Local-energy lower bounds in the Pᵉ sector of charges −2, −1, +5 with masses 6, 1, 12

Particles 1, 2 and 3 have charges −2, −1, +5 and masses 6, 1, 12, and move in continuous space. With ħ = 1,
H = p₁²/12 + p₂²/2 + p₃²/24 − 10/r₁ − 5/r₂ + 2/r₁₂,
where r₁ and r₂ are measured from particle 3 and p₃ = −p₁ − p₂.
The Pᵉ sector has L = 1 and even parity. It has no s orbitals, so its continuum starts at E∞ = −50, the 2p energy of the pair (1, 3), whose reduced mass is 4. Bound the bottom E₁ of its spectrum from below without knowing any higher level, with gaps relative to the binding energy B = E∞ − E₁.

Bounds and the final range are rounded outwards (lower ends down, upper ends up). Gaps come from the printed numbers.

Barta's inequality. Every function of the sector with L_z = 1 is A times a function of r₁, r₂, r₁₂, with wⱼ = xⱼ + iyⱼ and A = w₁z₂ − z₁w₂. Take φ = N exp(−S) with N = A, which needn't be normalizable. Writing ψ = φf gives ⟨H⟩ = ∫ |φ|² Σᵢ|∇ᵢf|²/(2mᵢ) + ⟨Hφ/φ⟩, so E₁ is at least the infimum of the local energy Hφ/φ = V + Σᵢ(ΔᵢS − |∇ᵢS|² + 2∇ᵢS·∇ᵢN/N)/(2mᵢ), as the kinetic energy annihilates N. The poles of the potential V cancel if S's slope in each distance is exactly that pair's reduced mass times its attraction, divided by 1 plus the order of N's zero where that pair meets, here 4 × 10/2, (12/13) × 5/2 and −(6/7) × 2/2. That gives S₀ = 20r₁ + (30/13)r₂ − (6/7)r₁₂ and, with θᵢ the angle at particle i,
Hφ/φ = −9703/182 + (20/7) cos θ₁ + (180/91) cos θ₂ − (50/13) cos θ₃.
This is least on a straight line, since a stationary triangle would need all three cosines' coefficients to share a strict sign. With particle 1, 2 or 3 in the middle it is −1509/26, −10243/182 or −8123/182, so E₁ ≥ −1509/26. Dropping the repulsion and p₃² gives −78.125, which is worse. From above, 111 Hylleraas terms give E₁ ≤ −51.06813, which sets the scale B ≈ 1.068.

Cubic corrections. Take S = S₀ + P/(ℓ² + r₁² + r₂²) with ℓ = 0.1, where the cubic P leaves those slopes unchanged wherever two particles meet. Hφ/φ is concave in P, so the best P solves a convex problem. Its terms were dropped one at a time, always the one least missed on a sample of triangles. The table admits them in the reverse order, and gives the best bound so far:
term added | E₁ ≥ | gap/B
r₂(r₁² − r₁₂²) | −1509/26 | 6.5
r₂² | −57.45 | 6.0
r₁³ | −52.77 | 1.6
r₂³ | −52.76 | 1.6
r₁² | −51.796 | 0.68
r₁₂³ | −51.602 | 0.50
[r₁r₂(r₁ + r₂ − r₁₂) + r₁₂(r₁² + r₂²)/2] | −51.281 | 0.20
r₁(r₂² − r₁₂²) | −51.261 | 0.18
r₁₂² | −51.216 | 0.14
r₁₂(r₁² − r₂²) | −51.216 | 0.14
With all the terms, ℓ = 0.3 gives −51.199, ℓ = 0.6 gives −51.449 and ℓ = 2 gives −52.64.

Certificates. Clearing denominators turns Hφ/φ − E into a polynomial of degree 11, and its Bernstein coefficients are checked to be nonnegative on boxes of size and shape that cover all triangles, however large. With P's coefficients rounded, which can cost a little,
P = 0.058r₂² − 1.5r₁³ − 0.81r₂(r₁² − r₁₂²) proves E₁ ≥ −52.78;
P = 2.816r₁² + 2.43r₂² − 1.783r₁³ − 0.821r₂³ − 0.2584r₁₂³ − 0.9776r₂(r₁² − r₁₂²) + 0.3505[r₁r₂(r₁ + r₂ − r₁₂) + r₁₂(r₁² + r₂²)/2] proves E₁ ≥ −51.305. On a few triangles, the local energy of S₀ compares as follows with that for the last P, whose three parts use the unrounded slopes:
r₁, r₂, r₁₂ | Hφ/φ for S₀ | S's three slopes | V | terms linear in S | quadratic term | Hφ/φ
0.03, 0.15, 0.12 | −58.04 | 21.8, 7.93, −0.0621 | −350.000 | 441.992 | −107.535 | −15.543
0.03, 0.15, 0.18 | −44.63 | 21.6, 8.07, 0.0470 | −355.556 | 444.235 | −79.692 | 8.987
0.06, 0.03, 0.03 | −56.28 | 35.1, 8.79, −0.773 | −266.667 | 939.362 | −223.920 | 448.775
0.06, 0.3, 0.3 | −51.47 | 20.3, 2.58, 0.265 | −176.67 | 184.64 | −56.60 | −48.63
0.09, 0.12, 0.15 | −50.02 | 24.3, 7.08, −0.306 | −139.44 | 236.82 | −98.43 | −1.05
0.12, 0.15, 0.03 | −58.04 | 22.7, 4.62, −0.681 | −50.00 | 95.81 | −84.58 | −38.77
0.15, 0.06, 0.12 | −53.79 | 24.7, 4.15, −0.737 | −133.33 | 213.89 | −89.86 | −9.30
0.18, 0.24, 0.3 | −50.02 | 20.0, 2.91, −0.141 | −69.72 | 75.34 | −53.95 | −48.33

What holds the cubic bound down at ℓ = 0.1. The dual optimum (uncertified) is a distribution over the triangles where Hφ/φ is least. Each row merges nearby triangles and shows the heaviest:
weight | r₁, r₂, r₁₂
67% | infinitely large, as ≈ 0 : 1.00 : 1.00 (flat)
31% | 0.121, 0.488, 0.525
2% | infinitely large, as 1.00 : 1.00 : ≈ 0 (flat)
< 1% | all others

Higher degrees. Take S = S₀ + P/(ℓ² + r₁² + r₂²)ⁿ, with P of degree 2n + 1 and ℓ from a coarse scan:
n | coefficients | ℓ | E₁ ≥ | gap/B | seconds
1 | 10 | 0.3 | −51.199 | 0.12 | 2
2 | 40 | 2 | −51.27 | 0.19 | 10
3 | 98 | 1 | −51.07703 | 0.0083 | 90
n = 2 gains nothing. That reflects the search and its choice of ℓ, since at equal ℓ its functions include those of lower n.
So −51.07703 ≤ E₁ ≤ −51.06813. The binding energy lies between 1.06813 and 1.07703.